Frustrating spins 7/2 on a centred triangle

All 4 sites have spin s = 7/2. H = Σ J Sᵢ·Sⱼ over 6 bonds:
J = 4 on 2–4, 3–4
J = 1 on 1–4
J = x on 1–2, 1–3, 2–3
As x rises from 0, bound the first point x* at which the ground state's total spin changes.

Bounds are rounded outwards (lower ones down, upper ones up), and the intercepts and slopes of the states' lines are rounded up. Percentages come from the printed bounds.

Write H = A + xB. For x ≤ 0, Lieb–Mattis applies to the sublattices {1,2,3} and {4}, of spins 3×7/2 = 21/2 and 7/2, so S = 7. Let E be the lowest energy with S = 7, and F that of the other 14 sectors. Certified diagonalization (<0.1 s) gives, at x = 0:
S | multiplets | energy ≥ | slope ⟨B⟩ ≤
3 | 38 | −105.997 | −2.220
4 | 42 | −109.557 | 5.526
5 | 43 | −113.599 | 14.517
6 | 41 | −118.024 | 24.666
7 | 36 | −122.759 | 35.921
8 | 28 | −100.425 | 35.339
9 | 21 | −74.599 | 35.026
10 | 15 | −45.161 | 34.972
The 7 sectors left out have energy ≥ −103.053.

Split B into solvable pieces, with S(…) summing spins:
  0.5 S(1,2,3)² ≥ 0.5×(1/2)×(3/2) = 0.375
Subtract the squares' s(s+1) terms, 1.5×15.75 = 23.625. So B ≥ 0.375 − 23.625 = −23.25. By Weyl, F ≥ −118.024 − 23.25x while E's state at x = 0 gives E ≤ −122.758 + 35.921x, so x* ≥ 4.734/59.171 ≥ 0.0800.

E and F are concave, so they lie above their chords and below their states' lines ⟨A⟩ + x⟨B⟩. The spin holds while one of E's lines is under F's chords, and has changed once one of F's lines is under E's chords. A coarse scan first finds the spin changed at x = 0.5, so start there.
x = 0.5: E ≥ −104.915 with line −122.608 + 35.388x, and F ≥ −107.626 (S = 0) with line −99.749 − 15.749x.
  −122.608 + 35.388x minus F's chord is −4.584 at 0 and 2.712 at 0.5, so x* ≥ 0.5×4.584/7.296 ≥ 0.31.
  S = 6's line from x = 0, −118.023 + 24.666x, minus E's chord is 4.736 at 0 and −0.775 at 0.5, so x* ≤ 0.5×4.736/5.511 ≤ 0.43.
x = 0.4: E ≥ −108.461 with line −122.672 + 35.531x, and F ≥ −108.285 (S = 6) with line −117.869 + 23.962x.
  [0, 0.4] is safe: at worst, at 0.4, −108.459 < −108.285.
  −122.672 + 35.531x minus F's chord is −0.1746 at 0.4 and 2.7195 at 0.5, so x* ≥ 0.4 + 0.1×0.1746/2.8941 ≥ 0.4060.
  −117.869 + 23.962x minus E's chord is 0.1768 at 0.4 and −0.973 at 0.5, so x* ≤ 0.4 + 0.1×0.1768/1.1498 ≤ 0.4154.
x = 0.42: E ≥ −107.7502 with line −122.6618 + 35.5041x, and F ≥ −107.806 (S = 6) with line −117.8501 + 23.9149x.
  −122.6618 + 35.5041x minus F's chord is −0.17516 at 0.4 and 0.055922 at 0.42, so x* ≥ 0.4 + 0.02×0.17516/0.231082 ≥ 0.4151.
  −117.8501 + 23.9149x minus E's chord is 0.17686 at 0.4 and −0.055642 at 0.42, so x* ≤ 0.4 + 0.02×0.17686/0.232502 ≤ 0.4153.

So 0.4151 ≤ x* ≤ 0.4153. The width is 0.048% of the lower end, and Weyl's bound reached 19% of that end. To first order in x, S = 6 would cross at (−118.024 + 122.759)/(35.921 − 24.666) ≈ 0.421. Classical spins start to cant near 0.444. Further diagonalization finds a ground state with S = 6 at x = 0.417; S = 0 at x = 0.5, 1, 1.5, 2, 3 and 5; S = 2 at x = 10.